Bosons at fillings 1, 3 and 20 of graphene's N = 1 Landau level, with Yukawa repulsion

Spinless bosons on the infinite plane are confined to graphene's N = 1 Landau level, with ν particles per flux quantum. Lengths are in magnetic lengths. The pair potential is v(r) = exp(−r)/r, with transform v̂(k) = 2π/√(k² + 1). The level's form factor is F = 1 − (1/4)x, with x = k². We bound ε, the least interaction energy per particle less the uniform mean field, in this projected model.

Bounds are rounded outwards: lower ones and their terms down, and upper ones (the trial states' energies) up. Gaps and percentages come from the printed numbers.

The guiding centres Rⱼ have a structure factor s = ⟨|Σⱼ exp(ik·Rⱼ)|²⟩/N ≥ 0, averaged over angles and without the mean density's peak. Write x = k² and [f] = ∫s f exp(−x/2) dx. A particle has on average aₘ = 2ν − 2(−1)ᵐ + [Lₘ] ≥ 0 partners of relative angular momentum m, with Laguerre's Lₘ(x). The statistics make aₘ = 0 for odd m. With U = (1 − (1/4)x)² v̂/(4π), ε = ε₀ + [U]/2, where ε₀ = −½∫U exp(−x/2) dx = −0.1814, rounded down. Since s ≥ 0, any W ≤ U has [W] ≤ [U]. A certificate is a W whose moment the constraints bound from below. Interval arithmetic proves each inequality for all x > 0.

ν = 1.
W = −0.0054L₁ − 0.0053L₃ + 0.0018L₅ + 0.0012L₆ + 0.0006L₇ = −0.0071 + 0.0009x + 0.0327x²/2 − 0.0577x³/6 + 0.048x⁴/24 − 0.0216x⁵/120 + 0.0054x⁶/720 − 0.0006x⁷/5040 ≤ U

x | 0.5 | 1 | 2 | 3.8 | 7 | 11.4 | 19
U | 0.3126 | 0.1989 | 0.0722 | 0.0006 | 0.0994 | 0.4860 | 1.572
W | −0.0036 | 0.0024 | 0.0099 | 0.0004 | 0.0629 | 0.4856 | 1.327

So [W] = 0.019 + 0.0142ν + 0.0012a₆, and ε ≥ −0.1814 + 0.0166 = −0.1648.

ν = 3.
W = −0.0035L₁ − 0.0043L₃ + 0.0009L₅ = −0.0069 + 0.0119x − 0.0039x²/2 − 0.0047x³/6 + 0.0045x⁴/24 − 0.0009x⁵/120 ≤ U

x | 0.5 | 1 | 2 | 3.9 | 7 | 10 | 13.6
U | 0.3126 | 0.1989 | 0.0722 | 0.0001 | 0.0994 | 0.3392 | 0.7537
W | −0.0015 | 0.0024 | 0.0056 | −6×10⁻⁶ | 0.0363 | 0.2588 | 0.7488

So [W] = 0.0138 + 0.0138ν, and ε ≥ −0.1814 + 0.0276 = −0.1538.

ν = 20. Use the same certificate.

So [W] = 0.0138 + 0.0138ν, and ε ≥ −0.1814 + 0.1449 = −0.0365.

From above, a condensate with one vortex in each cell of area 2π has ε = νΣU(G²) exp(−G²/2), over nonzero reciprocal vectors. The triangular lattice's first shells, of six each, have G² = 4π/√3 times 1, 3 and 4, where U = 0.1153, 2.067 and 3.571. The table sums all shells, unrounded, and its rectangular lattice is the best of 93 shapes tried. Laughlin's 1/p state has aₘ = 0 for m < p, so its energy is at most the largest that the constraints then allow.

State | ν = 1 | ν = 3 | ν = 20
triangular vortex lattice | 0.019 | 0.056 | 0.373
square vortex lattice | 0.016 | 0.046 | 0.303
rectangular vortex lattice, sides 1 : √2.75 | 0.009 | 0.025 | 0.163
domains of Laughlin's 1/2 and a vortex lattice | 0.061 (lattice at ν = 5/4) | 0.130 (lattice at ν = 13/4) | –

Optimized lower bounds follow, first from the pair constraints up to a given m, and last with one group of them left out.

Constraints | ν = 1 | ν = 3 | ν = 20 | Time
s ≥ 0 alone | −0.182 | −0.182 | −0.182 | –
m ≤ 1 | −0.182 | −0.182 | −0.182 | 0.02 s
m ≤ 3 | −0.182 | −0.182 | −0.182 | 0.02 s
m ≤ 5 | −0.168 | −0.154 | −0.035 | 0.03 s
m ≤ 7 | −0.165 | −0.150 | −0.023 | 0.04 s
m ≤ 11 | −0.164 | −0.150 | −0.022 | 0.05 s
m ≤ 15 | −0.164 | −0.150 | −0.022 | 0.07 s
m ≤ 19 | −0.164 | −0.150 | −0.022 | 0.1 s
m ≤ 19 without the statistics' zeros | −0.182 | −0.182 | −0.182 | –
m ≤ 19 without aₘ ≥ 0 | −0.168 | −0.153 | −0.032 | –

With gaps relative to |ε₀|:
At ν = 1, −0.164 ≤ ε ≤ 0.009 (95%).
At ν = 3, −0.150 ≤ ε ≤ 0.025 (96%).
At ν = 20, −0.022 ≤ ε ≤ 0.163 (102%).

The first amplitudes at the relaxations' optima are uncertified, and 0 means under 0.0005.

m | 0 | 2 | 4 | 6
pseudopotential Vₘ | 0.257 | 0.0651 | 0.0116 | 0.00381
ν = 1: aₘ with pair constraints | 1.28 | 3.59 | 8.66 | 0
in the best trial state | 2.63 | 3.78 | 6.67 | 0.67
ν = 3: aₘ with pair constraints | 6.56 | 10.96 | 22.82 | 0
in the best trial state | 7.90 | 11.33 | 20.00 | 2.02
ν = 20: aₘ with pair constraints | 51.50 | 73.42 | 142.59 | 0
in the best trial state | 52.64 | 75.57 | 133.31 | 13.46